Frustrating spins 1/2 on a 13-site fragment of the kagome lattice

All 13 sites have spin s = 1/2. H = Σ J Sᵢ·Sⱼ over 18 bonds:
J = 1 on 1–5, 2–6, 2–7, 3–8, 4–5, 5–6, 6–10, 7–8, 7–11, 8–9, 10–12, 11–13
J = x on 1–4, 3–9, 5–10, 6–7, 8–11, 12–13
As x rises from 0, bound the first point x* at which the ground state's total spin changes.

Bounds are rounded outwards (lower ones down, upper ones up), and the intercepts and slopes of the states' lines are rounded up. Percentages come from the printed bounds.

Write H = A + xB. For x ≤ 0, Lieb–Mattis applies to the sublattices {1,3,4,6,7,9,12,13} and {2,5,8,10,11}, of spins 8×1/2 = 4 and 5×1/2 = 5/2, so S = 3/2. Let E be the lowest energy with S = 3/2, and F that of the other 6 sectors. Certified diagonalization (0.2 s) gives, at x = 0:
S | multiplets | energy ≥ | slope ⟨B⟩ ≤
1/2 | 429 | −5.047 | 0.897
3/2 | 572 | −5.135 | 0.953
5/2 | 429 | −4.266 | 1.066
7/2 | 208 | −2.999 | 1.207
9/2 | 65 | −1.643 | 1.187
The 2 sectors left out have energy ≥ 0.577.

Split B into solvable pieces:
  S₁·S₄ ≥ −(1/2)×(1/2 + 1) = −0.75; likewise S₃·S₉
  S₅·S₁₀ ≥ −(1/2)×(1/2 + 1) = −0.75; likewise S₈·S₁₁
  S₆·S₇ ≥ −(1/2)×(1/2 + 1) = −0.75
  S₁₂·S₁₃ ≥ −(1/2)×(1/2 + 1) = −0.75
So B ≥ −2×0.75 − 2×0.75 − 0.75 − 0.75 = −4.5. By Weyl, F ≥ −5.047 − 4.5x while E's state at x = 0 gives E ≤ −5.134 + 0.953x, so x* ≥ 0.087/5.453 ≥ 0.0159.

E and F are concave, so they lie above their chords and below their states' lines ⟨A⟩ + x⟨B⟩. The spin holds while one of E's lines is under F's chords, and has changed once one of F's lines is under E's chords. A coarse scan first finds the spin changed at x = 1, so start there.
x = 1: E ≥ −4.632 with line −3.227 − 1.404x, and F ≥ −5.094 (S = 1/2) with line −2.985 − 2.108x.
  −5.134 + 0.953x minus F's chord is −0.087 at 0 and 0.913 at 1, so x* ≥ 1×0.087/1 ≥ 0.087.
  −2.985 − 2.108x minus E's chord is 2.15 at 0 and −0.461 at 1, so x* ≤ 1×2.15/2.611 ≤ 0.83.
x = 0.5: E ≥ −4.734 with line −5.046 + 0.627x, and F ≥ −4.673 (S = 1/2) with line −4.957 + 0.571x.
  [0, 0.5] is safe: at worst, where two of E's lines meet at 0.088/0.326, −4.876 < −4.846.
  −5.046 + 0.627x minus F's chord is −0.0595 at 0.5 and 0.675 at 1, so x* ≥ 0.5 + 0.5×0.0595/0.7345 ≥ 0.54.
  −2.985 − 2.108x minus E's chord is 0.695 at 0.5 and −0.461 at 1, so x* ≤ 0.5 + 0.5×0.695/1.156 ≤ 0.81.
x = 0.7: E ≥ −4.626 with line −4.939 + 0.449x, and F ≥ −4.671 (S = 1/2) with line −4.245 − 0.607x.
  −5.046 + 0.627x minus F's chord is −0.0595 at 0.5 and 0.0639 at 0.7, so x* ≥ 0.5 + 0.2×0.0595/0.1234 ≥ 0.596.
  −4.245 − 0.607x minus E's chord is 0.1855 at 0.5 and −0.0439 at 0.7, so x* ≤ 0.5 + 0.2×0.1855/0.2294 ≤ 0.662.
x = 0.63: E ≥ −4.66 with line −4.983 + 0.515x, and F ≥ −4.631 (S = 1/2) with line −4.293 − 0.534x.
  [0.5, 0.63] is safe: at worst, at 0.63, −4.658 < −4.631.
  −4.983 + 0.515x minus F's chord is −0.02755 at 0.63 and 0.0485 at 0.7, so x* ≥ 0.63 + 0.07×0.02755/0.07605 ≥ 0.6553.
  −4.245 − 0.607x minus E's chord is 0.03259 at 0.63 and −0.0439 at 0.7, so x* ≤ 0.63 + 0.07×0.03259/0.07649 ≤ 0.6599.
x = 0.662: E ≥ −4.6437 with line −4.9645 + 0.4847x, and F ≥ −4.648 (S = 1/2) with line −4.2723 − 0.5672x.
  −4.9645 + 0.4847x minus F's chord is −0.028139 at 0.63 and 0.0043714 at 0.662, so x* ≥ 0.63 + 0.032×0.028139/0.0325104 ≥ 0.6576.
  −4.2723 − 0.5672x minus E's chord is 0.030364 at 0.63 and −0.0040864 at 0.662, so x* ≤ 0.63 + 0.032×0.030364/0.0344504 ≤ 0.6583.

So 0.6576 ≤ x* ≤ 0.6583. The width is 0.11% of the lower end, and Weyl's bound reached 2.4% of that end. To first order in x, S = 1/2 would cross at (−5.047 + 5.135)/(0.953 − 0.897) ≈ 1.57. Classical spins start to cant near 0.140. Further diagonalization finds a ground state with S = 1/2 at x = 0.66, 1, 1.5, 2, 3, 5 and 10.